Which orbitals need the T2′ condition

Example 1: the molecule BBrO (SMILES O=BBr), in 6-31G

The molecule BBrO (SMILES O=BBr). Its nuclei are fixed at these points, in Å:
O 0 0 2.305
B 0 0 1.117
Br 0 0 −0.686
We keep 16 electrons in 29 localized RHF/6-31G orbitals, and freeze 32 core electrons. Filled in Hartree–Fock: 1 = sp(O), 2 = σ(O–B), 3 = πx(O–B), 4 = πy(O–B), 5 = σ(B–Br), 6 = s(Br), 7 = px(Br), 8 = py(Br). Empty: 9 = σ*(O–B), 10 = πx*(O–B), 11 = πy*(O–B), 12 = σ*(B–Br). Outer (empty, and beyond the valence shells): 13–16 = s, px, py, pz on O; 17–20 = s, px, py, pz on B; 21–29 = s, px, py, pz, dxy, dyz, dz², dxz, dx²−y² on Br.

H is the Hamiltonian in these orbitals, defined by its integrals rounded to doubles, and E₀ is its lowest singlet energy, in this finite basis and not the continuum. Energies are in millihartree, measured from the Hartree–Fock energy, rounded to −2671.61306 hartree. Hartree–Fock means the solution that our iterations reach, which need not be the lowest. Bounds are proved, rounding errors included, and other numbers are only computed. The bounds are rounded outwards, and the windows between them come from the printed numbers, as do percentages. A solve can stop short of its optimum, usually by under 0.1 millihartree, so two solves of the same program can differ slightly.

A lower bound L comes from a semidefinite program that writes H − L as a sum of squares, plus terms that vanish at this electron number and spin. The P, Q and G conditions supply the squares O†O in which O is a sum of terms a_p a_q (P), of terms a†_p a†_q (Q), or of terms a†_p a_q and a constant (G). The T2′ condition supplies (C + u)†(C + u) + (C + v)(C + v)†, whose three-body parts cancel. Here C is a sum of cubic terms a†_p a_q a_r, and u and v are sums of single annihilators. We use the doublet part of T2′, in which C has spin ½ and is a sum of terms E_pq a_r, where E_pq = a†_p↑ a_q↑ + a†_p↓ a_q↓. The dual program minimizes the energy over one- and two-electron density matrices that give the vanishing terms a zero mean and no allowed square a negative one. No real state need have these relaxed density matrices. A square's mean is a quadratic form in its coefficients, so each condition says that this form's matrix has no negative eigenvalue. To write it, we normal-order the terms with respect to Hartree–Fock, and count distinct products of spin-orbital operators as orthonormal.

An upper bound comes from a trial state, for which we try two or more choices of orbitals and starting point, suggested by a rough solve with T2′, and keep the most promising. Apart from the bound, we compute the state's second-order perturbation correction, from a random sample of its terms if there are too many to sum.

A selected-CI trial state of about 500,000 determinants in natural orbitals gives E₀ ≤ −237.2, and second-order perturbation theory would lower its energy by 1.5. P, Q and G give E₀ ≥ −293.2, so the window between the bounds is 56.0 wide.

The whole T2′ matrix has rows for 29³ = 24389 index triples pqr. It gives E₀ ≥ −240.6, a window of 3.4. To see which orbitals it needs, we now allow only the triples with all three indices in a set A, and let u and v range over all orbitals. Each round tries adding each group of orbitals to A, and also loosening the rule so that a triple needs one index fewer in A, and keeps the change that gains most per new triple. Where two tries are the same up to symmetry, we may solve just one. We stop once we have 94% of the whole matrix's gain or 70% of its triples, or when only one group is left. A group's change in occupation is the sum of |occupation − Hartree–Fock occupation| over its orbitals.
group | orbitals | change in occupation in the trial state | in the relaxed density matrices of P, Q and G
sp(O) | 1 | 0.021 | 0.031
σ(O–B) | 2, 9 | 0.041 | 0.054
πx(O–B) | 3, 10 | 0.114 | 0.147
πy(O–B) | 4, 11 | 0.114 | 0.147
σ(B–Br) | 5, 12 | 0.053 | 0.074
s(Br) | 6 | 0.013 | 0.018
px(Br) | 7 | 0.016 | 0.030
py(Br) | 8 | 0.016 | 0.030
outer(O) | 13–16 | 0.031 | 0.040
outer(B) | 17–20 | 0.012 | 0.022
outer(Br) | 21–29 | 0.026 | 0.045

Before trying a change, we find the lowest and the fifth-lowest eigenvalue of the enlarged T2′ matrix at the present relaxed density matrices, in thousandths. A negative eigenvalue is a violation, and any above −0.05 is shown as 0. We also find the excess pair energy: how much lower the relaxed density matrices put the mean of H's double excitations ij → ab, from occupied to empty orbitals, than the trial state does. It counts the excitations whose four indices would contain an allowed triple for the first time. We leave it out where it is negligible for every change, and altogether if the relaxed one-electron density matrix, with either none or all of the triples, is far from the trial state's.

We start with πx(O–B) and πy(O–B), where the trial state changes the occupations most. That allows 4³ = 64 triples and gives E₀ ≥ −293.2, a window of 56.0.

Round 1, with A = {3, 4, 10, 11}.
change | new triples | lowest eigenvalue | fifth | excess pair energy
sp(O) | 61 | 0 | 0 | 4.6
σ(O–B) | 152 | −1.7 | −1.2 | 11.7
σ(B–Br) | 152 | −2.7 | −1.6 | 9.7
s(Br) | 61 | 0 | 0 | 1.0
px(Br) | 61 | −1.9 | −0.6 | 1.7
py(Br) | 61 | −1.9 | −0.6 | 1.7
outer(O) | 448 | −1.9 | −1.2 | 6.8
outer(B) | 448 | −0.3 | 0 | 3.0
outer(Br) | 2133 | −0.9 | −0.5 | 0.1
looser rule | 1200 | −5.2 | −4.3 | 17.5
Gains (here and below, from the unrounded bounds), largest first: looser rule 1.3, outer(O) 0.20, σ(O–B) 0.07, σ(B–Br) 0.07, px(Br) 0.04, py(Br) 0.04, outer(Br) 0.02, sp(O) 0.00, s(Br) 0.00, outer(B) 0.00.
We loosen the rule to at least two indices in A, which allows 4³ + 3·4²·25 = 1264 triples and gives E₀ ≥ −291.9, a window of 54.7.

Round 2, with A = {3, 4, 10, 11}.
change | new triples | lowest eigenvalue | fifth | excess pair energy
sp(O) | 661 | −2.8 | −2.0 | 7.7
σ(O–B) | 1436 | −5.7 | −3.9 | 9.8
σ(B–Br) | 1436 | −9.7 | −5.5 | 10.7
s(Br) | 661 | −1.5 | −1.1 | 4.4
px(Br) | 661 | −5.9 | −3.3 | 4.3
py(Br) | 661 | −5.9 | −3.3 | 4.3
outer(O) | 3280 | −6.3 | −2.5 | 10.8
outer(B) | 3280 | −3.5 | −1.8 | 4.8
outer(Br) | 9045 | −4.7 | −2.5 | 8.7
looser rule | 7500 | −16.3 | −11.3 | 17.0
Gains, largest first: looser rule 20.8, outer(O) 8.1, σ(O–B) 6.8, σ(B–Br) 5.7, sp(O) 2.7, outer(Br) 2.7, outer(B) 2.6, px(Br) 1.7, py(Br) 1.7, s(Br) 0.40.
We add σ(O–B), which allows 6³ + 3·6²·23 = 2700 triples and gives E₀ ≥ −285.1, a window of 47.9.

Round 3, with A = {2–4, 9–11}.
change | new triples | lowest eigenvalue | fifth | excess pair energy
sp(O) | 877 | −4.1 | −2.5 | 7.1
σ(B–Br) | 1844 | −10.9 | −6.2 | 10.5
s(Br) | 877 | −1.9 | −1.5 | 4.2
px(Br) | 877 | −5.0 | −3.7 | 4.1
py(Br) | 877 | −5.0 | −3.7 | 4.1
outer(O) | 4000 | −4.8 | −3.1 | 5.9
outer(B) | 4000 | −3.3 | −2.2 | 4.0
outer(Br) | 10125 | −4.9 | −3.1 | 9.0
looser rule | 9522 | −14.5 | −11.6 | 12.2
Gains, largest first: looser rule 24.6, outer(O) 10.7, sp(O) 10.3, σ(B–Br) 9.4, outer(B) 5.6, outer(Br) 4.2, px(Br) 2.7, py(Br) 2.7, s(Br) 1.1.
We add sp(O), which allows 7³ + 3·7²·22 = 3577 triples and gives E₀ ≥ −274.8, a window of 37.6.

Round 4, with A = {1–4, 9–11}.
change | new triples | lowest eigenvalue | fifth | excess pair energy
σ(B–Br) | 2012 | −9.8 | −5.7 | 9.9
s(Br) | 967 | −2.7 | −2.1 | 4.1
px(Br) | 967 | −6.5 | −3.8 | 4.2
py(Br) | 967 | −6.5 | −3.8 | 4.2
outer(O) | 4288 | −3.1 | −2.5 | 1.5
outer(B) | 4288 | −2.9 | −1.9 | 2.6
outer(Br) | 10503 | −4.9 | −3.9 | 8.6
looser rule | 10164 | −13.0 | −10.1 | 8.7
Gains, largest first: looser rule 19.4, σ(B–Br) 10.5, outer(O) 6.7, outer(B) 5.1, outer(Br) 5.0, px(Br) 3.7, py(Br) 3.7, s(Br) 1.6.
We add σ(B–Br), which allows 9³ + 3·9²·20 = 5589 triples and gives E₀ ≥ −264.3, a window of 27.1.

Round 5, with A = {1–5, 9–12}.
change | new triples | lowest eigenvalue | fifth | excess pair energy
s(Br) | 1111 | −3.1 | −1.7 | 4.4
px(Br) | 1111 | −5.8 | −2.2 | 3.2
py(Br) | 1111 | −5.8 | −2.2 | 3.2
outer(O) | 4720 | −2.5 | −2.1 | 1.2
outer(B) | 4720 | −1.9 | −1.4 | 1.6
outer(Br) | 10935 | −6.6 | −4.3 | 8.5
looser rule | 10800 | −9.5 | −6.0 | 5.8
Gains, largest first: looser rule 17.0, outer(Br) 9.7, outer(O) 6.1, outer(B) 5.0, px(Br) 3.9, py(Br) 3.9, s(Br) 3.6.
We add px(Br), which allows 10³ + 3·10²·19 = 6700 triples and gives E₀ ≥ −260.5, a window of 23.3.

Round 6, with A = {1–5, 7, 9–12}.
change | new triples | lowest eigenvalue | fifth | excess pair energy
s(Br) | 1165 | −3.0 | −1.5 | 4.2
py(Br) | 1165 | −7.4 | −2.7 | 3.7
outer(O) | 4864 | −2.4 | −1.7 | 0.8
outer(B) | 4864 | −1.8 | −1.3 | 1.1
outer(Br) | 10989 | −5.7 | −3.5 | 6.1
looser rule | 10830 | −9.1 | −5.3 | 4.8
Gains, largest first: looser rule 15.2, outer(Br) 9.1, outer(O) 5.3, py(Br) 5.0, outer(B) 4.5, s(Br) 4.1.
We add py(Br), which allows 11³ + 3·11²·18 = 7865 triples and gives E₀ ≥ −255.5, a window of 18.3.

Round 7, with A = {1–5, 7–12}.
change | new triples | lowest eigenvalue | fifth | excess pair energy
s(Br) | 1207 | −2.9 | −1.4 | 3.9
outer(O) | 4960 | −2.2 | −1.3 | 0.3
outer(B) | 4960 | −1.5 | −0.9 | 0.4
outer(Br) | 10935 | −4.7 | −2.3 | 3.5
looser rule | 10692 | −4.6 | −3.1 | 2.9
Gains, largest first: looser rule 12.5, outer(Br) 8.2, s(Br) 6.4, outer(O) 4.5, outer(B) 3.8.
We add s(Br), which allows 12³ + 3·12²·17 = 9072 triples and gives E₀ ≥ −249.1, a window of 11.9.

Round 8, with A = {1–12}.
change | new triples | lowest eigenvalue | fifth
outer(O) | 5008 | −2.0 | −1.1
outer(B) | 5008 | −1.1 | −0.6
outer(Br) | 10773 | −2.2 | −1.1
looser rule | 10404 | −2.5 | −1.7
Gains, largest first: looser rule 8.2, outer(Br) 4.5, outer(O) 3.9, outer(B) 3.0.
We loosen the rule to at least one index in A, which allows 29³ − 17³ = 19476 triples and gives E₀ ≥ −240.8, a window of 3.6.

So 80% of the triples gain 52.4 of the possible 52.6, or 100%.

Example 2: hydrogen peroxide, in 6-31G

The definitions and methods carry over from above, with every symbol now referring to this example.

Hydrogen peroxide (H₂O₂, SMILES OO, with its heavy atoms numbered from the left). Its nuclei are fixed at these points, in Å:
O1 0.144 0.696 0
O2 −0.144 −0.696 0
H3 −0.739 1.085 0
H4 0.739 −1.085 0
We keep 14 electrons in 20 localized RHF/6-31G orbitals, and freeze 4 core electrons. Filled in Hartree–Fock: 1 = sp(O1), 2 = pz(O1), 3 = σ(O1–O2), 4 = σ(O1–H3), 5 = sp(O2), 6 = pz(O2), 7 = σ(O2–H4). Empty: 8 = σ*(O1–O2), 9 = σ*(O1–H3), 10 = σ*(O2–H4). Outer (empty, and beyond the valence shells): 11–14 = s, px, py, pz on O1; 15–18 = s, px, py, pz on O2; 19 = s on H3; 20 = s on H4.

Energies are in millihartree, measured from the Hartree–Fock energy, rounded to −150.70875 hartree.

A selected-CI trial state of about 2 million determinants in localized orbitals gives E₀ ≤ −265.7, and second-order perturbation theory would lower its energy by 0.15. P, Q and G give E₀ ≥ −315.8, so the window between the bounds is 50.1 wide.

The whole T2′ matrix has rows for 20³ = 8000 index triples pqr. It gives E₀ ≥ −267.3, a window of 1.6. To see which orbitals it needs, we now allow only the triples with at least two indices in a set A, and let u and v range over all orbitals.
group | orbitals | change in occupation in the trial state | in the relaxed density matrices of P, Q and G
filled(O1) | 1, 2 | 0.041 | 0.068
σ(O1–O2) | 3, 8 | 0.134 | 0.163
σ(O1–H3) | 4, 9 | 0.052 | 0.067
filled(O2) | 5, 6 | 0.041 | 0.068
σ(O2–H4) | 7, 10 | 0.052 | 0.067
outer(O1) | 11–14 | 0.038 | 0.050
outer(O2) | 15–18 | 0.038 | 0.050
outer(H3) | 19 | 0.002 | 0.004
outer(H4) | 20 | 0.002 | 0.004

We start with σ(O1–O2), where the trial state changes the occupations most. That allows 2³ + 3·2²·18 = 224 triples and gives E₀ ≥ −315.8, a window of 50.1.

Round 1, with A = {3, 8}.
change | new triples | lowest eigenvalue | fifth | excess pair energy
filled(O1) | 608 | −4.7 | −2.5 | 11.6
σ(O1–H3) | 608 | −5.2 | −4.2 | 9.3
filled(O2) | 608 | −4.7 | −2.5 | 11.6
σ(O2–H4) | 608 | −5.2 | −4.2 | 9.3
outer(O1) | 1504 | −5.4 | −2.4 | 12.1
outer(O2) | 1504 | −5.4 | −2.4 | 12.1
outer(H3) | 262 | −0.4 | −0.1 | 0.9
outer(H4) | 262 | −0.4 | −0.1 | 0.9
looser rule | 1944 | −14.7 | −7.2 | 12.6
Gains (here and below, from the unrounded bounds), largest first: looser rule 13.5, outer(O1) 3.9, outer(O2) 3.9, σ(O1–H3) 3.0, σ(O2–H4) 3.0, filled(O1) 2.6, filled(O2) 2.6, outer(H3) 0.01, outer(H4) 0.01.
We loosen the rule to at least one index in A, which allows 20³ − 18³ = 2168 triples and gives E₀ ≥ −302.2, a window of 36.5.

Round 2, with A = {3, 8}.
change | new triples | lowest eigenvalue | fifth | excess pair energy
filled(O1) | 1736 | −7.5 | −4.1 | 8.3
σ(O1–H3) | 1736 | −8.1 | −4.3 | 6.5
filled(O2) | 1736 | −7.5 | −4.1 | 8.3
σ(O2–H4) | 1736 | −8.1 | −4.3 | 6.5
outer(O1) | 3088 | −6.0 | −3.5 | 8.8
outer(O2) | 3088 | −6.0 | −3.5 | 8.8
outer(H3) | 919 | −1.3 | −0.8 | 1.1
outer(H4) | 919 | −1.3 | −0.8 | 1.1
Gains, largest first: filled(O1) 13.6, filled(O2) 13.6, outer(O1) 13.5, outer(O2) 13.5, σ(O1–H3) 10.9, σ(O2–H4) 10.9, outer(H3) 1.8, outer(H4) 1.8.
We add filled(O1), which allows 20³ − 16³ = 3904 triples and gives E₀ ≥ −288.6, a window of 22.9.

Round 3, with A = {1–3, 8}.
change | new triples | lowest eigenvalue | fifth | excess pair energy
σ(O1–H3) | 1352 | −5.6 | −1.8 | 3.1
filled(O2) | 1352 | −5.8 | −3.4 | 7.3
σ(O2–H4) | 1352 | −6.2 | −3.6 | 5.7
outer(O1) | 2368 | −1.7 | −1.2 | 1.9
outer(O2) | 2368 | −4.8 | −2.7 | 7.1
outer(H3) | 721 | −0.9 | −0.5 | 0.6
outer(H4) | 721 | −1.0 | −0.6 | 0.8
Gains, largest first: filled(O2) 11.6, outer(O2) 11.0, σ(O2–H4) 9.6, σ(O1–H3) 6.7, outer(O1) 5.1, outer(H3) 1.5, outer(H4) 1.5.
We add filled(O2), which allows 20³ − 14³ = 5256 triples and gives E₀ ≥ −277.0, a window of 11.3.

Round 4, with A = {1–3, 5, 6, 8}.
change | new triples | lowest eigenvalue | fifth | excess pair energy
σ(O1–H3) | 1016 | −3.5 | −1.4 | 2.4
σ(O2–H4) | 1016 | −3.5 | −1.4 | 2.4
outer(O1) | 1744 | −1.3 | −0.9 | 1.0
outer(O2) | 1744 | −1.3 | −0.9 | 1.0
outer(H3) | 547 | −0.7 | −0.3 | 0.3
outer(H4) | 547 | −0.7 | −0.3 | 0.3
Gains, largest first: σ(O1–H3) 5.2, σ(O2–H4) 5.2, outer(O1) 3.3, outer(O2) 3.3, outer(H3) 1.1, outer(H4) 1.1.
We add σ(O1–H3), which allows 20³ − 12³ = 6272 triples and gives E₀ ≥ −271.8, a window of 6.1.

So 78% of the triples gain 44.0 of the possible 48.5, or 91%.

Example 3: hydrogen peroxide with its O1–O2 bond stretched to 2.40 Å, in 6-31G

The definitions and methods carry over from above, with every symbol now referring to this example.

Hydrogen peroxide (H₂O₂, SMILES OO, with its heavy atoms numbered from the left), with its O1–O2 bond stretched from 1.42 to 2.40 Å. Its nuclei are fixed at these points, in Å:
O1 0.244 1.175 0
O2 −0.244 −1.175 0
H3 −0.64 1.565 0
H4 0.64 −1.565 0
We keep 14 electrons in 20 localized RHF/6-31G orbitals, and freeze 4 core electrons. Filled in Hartree–Fock: 1 = sp(O1), 2 = pz(O1), 3 = σ(O1–O2), 4 = σ(O1–H3), 5 = sp(O2), 6 = pz(O2), 7 = σ(O2–H4). Empty: 8 = σ*(O1–O2), 9 = σ*(O1–H3), 10 = σ*(O2–H4). Outer (empty, and beyond the valence shells): 11–14 = s, px, py, pz on O1; 15–18 = s, px, py, pz on O2; 19 = s on H3; 20 = s on H4.

Energies are in millihartree, measured from the Hartree–Fock energy, rounded to −150.54724 hartree.

A selected-CI trial state of about 1 million determinants in localized orbitals gives E₀ ≤ −388.7, and second-order perturbation theory would lower its energy by 0.21. P, Q and G give E₀ ≥ −443.8, so the window between the bounds is 55.1 wide.

The whole T2′ matrix has rows for 20³ = 8000 index triples pqr. It gives E₀ ≥ −391.8, a window of 3.1. To see which orbitals it needs, we now allow only the triples with at least one index in a set A, and let u and v range over all orbitals. Each round tries adding each group of orbitals to A, and keeps the change that gains most per new triple.
group | orbitals | change in occupation in the trial state | in the relaxed density matrices of P, Q and G
filled(O1) | 1, 2 | 0.047 | 0.275
σ(O1–O2) | 3, 8 | 1.243 | 1.377
σ(O1–H3) | 4, 9 | 0.058 | 0.074
filled(O2) | 5, 6 | 0.047 | 0.275
σ(O2–H4) | 7, 10 | 0.058 | 0.074
outer s(O1) | 11 | 0.008 | 0.011
outer p(O1) | 12–14 | 0.036 | 0.046
outer s(O2) | 15 | 0.008 | 0.011
outer p(O2) | 16–18 | 0.036 | 0.046
outer(H3) | 19 | 0.002 | 0.003
outer(H4) | 20 | 0.002 | 0.003

Round 1, with A empty.
change | new triples | lowest eigenvalue | fifth | excess pair energy
filled(O1) | 2168 | −9.8 | −5.5 | 8.5
σ(O1–O2) | 2168 | −20.6 | −7.6 | −20.8
σ(O1–H3) | 2168 | −12.8 | −7.3 | 8.8
filled(O2) | 2168 | −9.8 | −5.6 | 8.5
σ(O2–H4) | 2168 | −12.8 | −7.4 | 8.9
outer s(O1) | 1141 | −2.2 | −1.3 | 3.8
outer p(O1) | 3087 | −6.4 | −2.8 | 11.7
outer s(O2) | 1141 | −2.2 | −1.3 | 3.8
outer p(O2) | 3087 | −6.4 | −2.8 | 11.7
outer(H3) | 1141 | −1.4 | −0.8 | 1.4
outer(H4) | 1141 | −1.4 | −0.8 | 1.4
Gains (here and below, from the unrounded bounds), largest first: σ(O1–O2) 13.4, filled(O1) 9.7, filled(O2) 9.7, σ(O1–H3) 9.6, σ(O2–H4) 9.6, outer p(O1) 6.4, outer p(O2) 6.4, outer s(O1) 0.89, outer s(O2) 0.89, outer(H3) 0.71, outer(H4) 0.71.
We add σ(O1–O2), which allows 20³ − 18³ = 2168 triples and gives E₀ ≥ −430.3, a window of 41.6.

Round 2, with A = {3, 8}.
change | new triples | lowest eigenvalue | fifth | excess pair energy
filled(O1) | 1736 | −13.0 | −6.0 | 3.9
σ(O1–H3) | 1736 | −12.0 | −7.0 | 4.8
filled(O2) | 1736 | −13.0 | −6.0 | 3.9
σ(O2–H4) | 1736 | −12.0 | −7.0 | 4.8
outer s(O1) | 919 | −3.2 | −1.7 | 2.1
outer p(O1) | 2457 | −7.0 | −4.2 | 5.0
outer s(O2) | 919 | −3.2 | −1.7 | 2.1
outer p(O2) | 2457 | −7.0 | −4.2 | 5.0
outer(H3) | 919 | −1.8 | −0.9 | 0.9
outer(H4) | 919 | −1.8 | −0.9 | 0.9
Gains, largest first: filled(O1) 14.8, filled(O2) 14.8, σ(O1–H3) 10.6, σ(O2–H4) 10.6, outer p(O1) 9.9, outer p(O2) 9.9, outer s(O1) 3.5, outer s(O2) 3.5, outer(H3) 1.5, outer(H4) 1.5.
We add filled(O1), which allows 20³ − 16³ = 3904 triples and gives E₀ ≥ −415.5, a window of 26.8.

Round 3, with A = {1–3, 8}.
change | new triples | lowest eigenvalue | fifth | excess pair energy
σ(O1–H3) | 1352 | −6.6 | −2.9 | 3.5
filled(O2) | 1352 | −8.0 | −4.6 | 4.7
σ(O2–H4) | 1352 | −7.6 | −4.3 | 4.8
outer s(O1) | 721 | −1.7 | −0.7 | 0.3
outer p(O1) | 1899 | −2.2 | −1.5 | 1.4
outer s(O2) | 721 | −2.6 | −1.3 | 2.2
outer p(O2) | 1899 | −6.1 | −3.5 | 5.6
outer(H3) | 721 | −1.3 | −0.7 | 0.5
outer(H4) | 721 | −1.3 | −0.8 | 0.8
Gains, largest first: filled(O2) 12.6, σ(O2–H4) 9.2, outer p(O2) 8.7, σ(O1–H3) 6.6, outer p(O1) 3.7, outer s(O2) 3.0, outer s(O1) 1.7, outer(H3) 1.6, outer(H4) 1.3.
We add filled(O2), which allows 20³ − 14³ = 5256 triples and gives E₀ ≥ −402.9, a window of 14.2.

Round 4, with A = {1–3, 5, 6, 8}.
change | new triples | lowest eigenvalue | fifth | excess pair energy
σ(O1–H3) | 1016 | −4.6 | −1.7 | 2.8
σ(O2–H4) | 1016 | −4.6 | −1.7 | 2.8
outer s(O1) | 547 | −1.0 | −0.5 | 0.2
outer p(O1) | 1413 | −1.7 | −1.2 | 1.1
outer s(O2) | 547 | −1.0 | −0.5 | 0.2
outer p(O2) | 1413 | −1.7 | −1.2 | 1.1
outer(H3) | 547 | −0.9 | −0.5 | 0.4
outer(H4) | 547 | −0.9 | −0.5 | 0.4
Gains, largest first: σ(O1–H3) 5.6, σ(O2–H4) 5.6, outer p(O1) 2.9, outer p(O2) 2.9, outer s(O1) 1.3, outer s(O2) 1.3, outer(H3) 1.3, outer(H4) 1.3.
We add σ(O1–H3), which allows 20³ − 12³ = 6272 triples and gives E₀ ≥ −397.3, a window of 8.6.

So 78% of the triples gain 46.5 of the possible 52.0, or 89%.